Moment hierarchy for the spin-1/2 XYZ model on the stacked triakis triangular lattice, J = (1, 1, 1, 1), η = 0.8, Δ = −0.3

Spins 1/2 with Pauli matrices X, Y, Z sit on the infinite stacked triakis triangular lattice (identical layers directly above each other). Its 3D cell has three sites (A, B1, B2), and A(1,0,0) is A shifted by (1,0,0) cells. Each cell's twelve bonds form four symmetry classes:
class 1, J₁ = 1: A–A(1,0,0), A–A(0,1,0), A–A(1,−1,0) (in a layer, making sheets)
class 2, J₂ = 1: A–B1, A–B1(1,0,0), A–B1(0,1,0), A–B2, A–B2(−1,0,0), A–B2(0,−1,0) (in a layer, making sheets)
class 3, J₃ = 1: A–A(0,0,1) (between layers, making chains)
class 4, J₄ = 1: B1–B1(0,0,1), B2–B2(0,0,1) (between layers, making chains)
H = Σ J (XᵢXⱼ + η YᵢYⱼ + Δ ZᵢZⱼ) counts each bond once, with η = 0.8 and Δ = −0.3. Bound the ground-state energy per site, e.

Bounds and proved ranges are rounded outwards (lower ends down, upper ends up). Gaps and percentages come from the printed numbers.

Let x₁, x₂, x₃, x₄ be the means of ⟨XX⟩ over each class, y₁, y₂, y₃, y₄ those of ⟨YY⟩ over each class and z₁, z₂, z₃, z₄ those of ⟨ZZ⟩ over each class. Then e = x₁ + 2x₂ + (1/3)x₃ + (2/3)x₄ + 0.8 y₁ + 1.6 y₂ + (4/15)y₃ + (8/15)y₄ − 0.3 z₁ − 0.6 z₂ − 0.1 z₃ − 0.2 z₄. One bond splits into blocks with ZZ = −1 and 1, with levels −1.5, 2.1, −0.5, −0.1. Term by term, e ≥ −4 × 1.5 = −6.0000.

Any state bounds e from above. These repeat a unit along the given cell vectors, perhaps with commuting or disjoint gates on top, so that interval arithmetic can evaluate them on the infinite lattice.
optimized unit | repeated by | e ≤
24 unentangled spins | (2,−2,0) (1,1,0) (0,0,2) | −2.0652
24 spins with 96 commuting gates exp(−iθSᶻSᶻ), one a bond, in local axes | (2,−2,0) (1,1,0) (0,0,2) | −2.1342
one 16-site and four 2-site clusters | (2,−2,0) (1,1,0) (0,0,2) | −2.1015
one 16-site and four 2-site clusters joined by three 4-site and six 2-site gates | (2,−2,0) (1,1,0) (0,0,2) | −2.1187

The matrix ⟨P†Q⟩ over any list of operators is positive semidefinite in every state. A ground state averaged over symmetries keeps its energy, so entries can be equated under translations and 24 point operations, and many vanish or coincide by spin symmetries and time reversal. Optimizing over the remaining entries, or moments, is a semidefinite program, whose dual certificate is verified in interval arithmetic. Lists are centred on A and B1, with 1 included, and reach is the sum of an operator's sites' distances from the centre, in bonds. For example, with A, A(1,0,0), B1, A(0,0,1) as sites 0 to 3, the matrix's real part includes
P \ Q | X₀ | X₁ | X₂ | iZ₀Y₂ | iZ₀Y₃
X₀ | 1 | x₁ | x₂ | y₂ | y₃
X₁ | x₁ | 1 | ⟨X₁X₂⟩ | 0 | 0
X₂ | x₂ | ⟨X₁X₂⟩ | 1 | −z₂ | 0
iZ₀Y₂ | y₂ | 0 | −z₂ | 1 | ⟨Y₂Y₃⟩
iZ₀Y₃ | y₃ | 0 | 0 | ⟨Y₂Y₃⟩ | 1

rung | operators added (how many at each centre) | moments | e ≥ | relative gap to −2.1342 | seconds
1 | X, Y, Z to reach 1 (45+18); H's own bond strings to reach 1 (42+15) | 45 | −2.5277 | 18% | <0.1
2 | X, Y, Z to reach 3 (615+372); H's own bond strings to reach 2 (96+24) | 774 | −2.4756 | 16% | 6
3 | other Pauli strings on bonds to reach 2 (192+48) | 1038 | −2.2994 | 7.7% | 6
4 | other Pauli strings on bonds to reach 3 (744+294) | 3087 | −2.2900 | 7.3% | 32

Starting from rung 3's −2.2994, each group of operators is either dropped or extended by one shell, and the extensions' gains were used to choose rung 4:
operators | e ≥ if dropped | next reach (how many) | moments | e ≥ if extended
X, Y, Z | −2.4756 | not run | – | –
H's own bond strings | −2.3121 | 3 (372+147) | 2580 | −2.2994
other Pauli strings on bonds | −2.4756 | 3 (744+294) | 3087 | −2.2900
Of the extensions that were run, that of other Pauli strings on bonds gains most, 0.0094 or 5.7% of that rung's gap.

Rung 4 raises the −6.0000 found by hand to −2.2900, with a separate certificate that isn't printed. So −2.2900 ≤ e ≤ −2.1342, which is 0.0690 to 0.2248 below the unentangled state's −2.0652. Minimizing and maximizing a mean under rung 3 and e ≤ −2.1342 bounds it too.
symmetry-averaged mean | rung 4, uncertified | best trial state | proved range
x₁ | 0.143 | 0.599 | −0.334 to 0.939
x₂ | −0.545 | −0.771 | −0.963 to −0.150
x₃ | −0.753 | −0.715 | not run
x₄ | −0.852 | −0.969 | not run
y₁ | −0.088 | −0.129 | not run
y₂ | −0.166 | −0.062 | not run
y₃ | −0.338 | −0.323 | not run
y₄ | −0.290 | −0.091 | not run
z₁ | 0.056 | 0.075 | not run
z₂ | −0.050 | −0.048 | not run
z₃ | −0.129 | −0.096 | not run
z₄ | −0.155 | −0.073 | −0.426 to 0.247
XX on A–B1(0,0,1) (2 steps) | 0.537 | not run | 0.122 to 0.961
XX on A–B1(1,1,0) (2 steps) | −0.268 | not run | −0.960 to 0.952
XX on A–B1(1,1,1) (3 steps) | 0.270 | not run | −0.952 to 0.960
XX on A–B1(0,0,2) (3 steps) | −0.532 | not run | not run

At other values of Δ, rung 3 and a state with commuting gates, its repeating unit and angles chosen afresh for each row, give these bounds, beside some of the rung's uncertified means:
Δ | e ≥ | e ≤ | relative gap | z₁ | z₂ | z₃ | z₄ | XX on A–B1(0,0,1)
−0.9 | −3.6075 | −3.6049 | 0.072% | 1.00 | 1.00 | 1.00 | 1.00 | 0.01
−0.7 | −2.8142 | −2.8061 | 0.29% | 0.98 | 0.97 | 0.98 | 0.97 | 0.03
−0.5 | −2.3065 | −2.2302 | 3.4% | 0.37 | 0.14 | 0.18 | −0.09 | 0.48
−0.1 | −2.3557 | −2.1641 | 8.9% | 0.01 | −0.09 | −0.16 | −0.18 | 0.54
0.1 | −2.4317 | −2.2184 | 9.6% | −0.01 | −0.11 | −0.17 | −0.19 | 0.54
0.5 | −2.6394 | −2.3724 | 11% | −0.04 | −0.16 | −0.24 | −0.27 | 0.47